The ground-state spin of Fe₈ as a sulfide-bridged singly bridged double cubane

Sites 1, 2, 3, 6, 7, 8 are Fe²⁺ (s = 2); sites 4, 5 are Fe³⁺ (s = 5/2). H = Σ J Sᵢ·Sⱼ over 13 bonds (model values, cm⁻¹):
J = 300 on 4–5
J = 200 on 1–4, 2–4, 3–4, 5–6, 5–7, 5–8
J = 150 on 1–2, 1–3, 2–3, 6–7, 6–8, 7–8
Without diagonalizing, which total spin from 0 to 17 has the least energy E(S)? M is the total Sᶻ.

Bounds are rounded outwards (lower ones down, upper ones up). Differences and the percentage come from the printed bounds.

Lieb–Mattis fails on the loop 1–2–3–1, with its 3 antiferromagnetic bonds. A best collinear state turns 2, 3, 5, 6 down and frustrates 1–4, 2–3, 5–6, 7–8, for an energy −11475 + 2×3200 = −5075 and |M| = 0.

S(A) sums the spins on the sites A, and a ⊗ b → c gives the sizes of two spins and of their sum. In a coupled state Sᵢ acts as gᵢS(A) (projection theorem), with g = 1 at first. Joining A to B adds the energy K times the product S(A)·S(B), where K = Σ J gᵢgⱼ over the bonds between them:
  Align S(1,5) to 9/2: g = 4/9 for s = 2 and 5/9 for s = 5/2.
  Align S(6,7) to 4: g = 1/2, inner bonds 150×4 = 600.
  S₂ with S₃, 2 ⊗ 2 → 1: product (2 − 6 − 6)/2 = −5, K = 150, energy −750; g scales by 1/2 and 1/2.
  S(6,7) with S₈, 4 ⊗ 2 → 3: product (12 − 20 − 6)/2 = −7, K = 2×150×(1/2) = 150, energy −1050; g scales by (20 − 7)/12 = 13/12 and −1/12.
  S₄ with S(6,7,8), 5/2 ⊗ 3 → 11/2: product (35.75 − 8.75 − 12)/2 = 7.5, K = 0, energy 0; g scales by (8.75 + 7.5)/35.75 = 5/11 and 6/11.
  S(1,5) with S(2,3), 9/2 ⊗ 1 → 11/2: product (35.75 − 24.75 − 2)/2 = 4.5, K = 2×150×(4/9)×(1/2) = 200/3, energy 300; g scales by (24.75 + 4.5)/35.75 = 9/11 and 2/11.
  S(1,2,3,5) with S(4,6,7,8), 11/2 ⊗ 11/2 → 0: product (0 − 35.75 − 35.75)/2 = −35.75, K = 200×(4/11)×(5/11) + 2×200×(1/11)×(5/11) + 300×(5/11)×(5/11) + 2×200×(13/44)×(5/11) + 200×(−1/22)×(5/11) = 19500/121, energy −63375/11.
So min E ≤ 600 − 750 − 1050 + 300 − 63375/11 = −73275/11, with S = 0. A matrix-product state certifies E(0) ≤ −6672.9. Any sector with a lower bound above that is out.

Split H − 525M into solvable pieces, whose minima add up to a lower bound. M′ is a piece's own M:
  50 S₄·S(1,5) is least at 5/2 ⊗ 9/2 → 2: 50×(−13.75) = −687.5; likewise S₄·S(2,5), S₄·S(3,5), S₅·S(4,6), S₅·S(4,7) and S₅·S(4,8)
  75 S(1,2,3,4)² − 525M′ is least at spin 5/2: 75×8.75 − 525×(5/2) = −656.25; likewise S(5,6,7,8)²
Bonds in several pieces get their full J: 150 + 50 = 200 on 1–4; 6×50 = 300 on 4–5 (and bonds equivalent by symmetry). The pieces' fields total 525 on every site. Subtract the squares' s(s+1) terms, 4012.5. The sum is −6×687.5 − 2×656.25 − 4012.5 = −9450, so at M = S, E(S) ≥ −9450 + 525S. That reaches −6672.9 at S ≈ 5.29, and excludes S ≥ 6.

A moment bound minimizes ⟨H⟩ requiring only ⟨O†O⟩ ≥ 0 for spin polynomials O of a given degree (at degree 3, scalars and vectors on connected sites), and that S² acts as S(S+1) in the moments used. Optimality adds two facts about a sector's lowest state: ⟨[H, Sᵢ·Sⱼ×Sₖ]⟩ = 0, and ⟨[O, [H, O]]⟩ ≥ 0 for O = Σ c Sᵢ·Sⱼ. Certified bounds on E(S) (costs are for S = 0), with a dash where one wasn't run:
S | multiplets | degree 1 (5 moments, <0.1 s) ≥ | degree 2 (37, <0.1 s) ≥ | + optimality (37, 0.1 s) ≥ | + degree 3 (111, 0.4 s) ≥ | trial ≤
0 | 1325 | −7658.4 | −6675.1 | −6675.1 | −6674.4 | −6672.9
1 | 3785 | −7585.4 | −6603.5 | −6603.2 | −6599.2 | −6598.8
2 | 5720 | −7439.5 | −6460.4 | – | – | –
3 | 6910 | −7220.5 | −6245.7 | – | – | –
4 | 7285 | −6928.7 | −5957.7 | – | – | –
5 | 6925 | −6563.8 | – | – | – | –
The spins not listed are already excluded.

Degree 1 removes S = 5; degree 2 removes S = 1 to 4. E(0) is enclosed to 1.5 cm⁻¹ (0.022% of 6672.9). So the ground state has S = 0, as the collinear state suggests. The lowest level of another spin lies between −6599.2 + 6672.9 = 73.7 and −6598.8 + 6674.4 = 75.6 cm⁻¹ higher.

Uncertified, symmetrized ⟨Sᵢ·Sⱼ⟩ at S = 0 in the last relaxation (trial state in brackets), for one bond of each symmetry class: −1.11 (−1.00) on 1–2, −2.94 (−3.03) on 1–4, −7.16 (−7.14) on 4–5.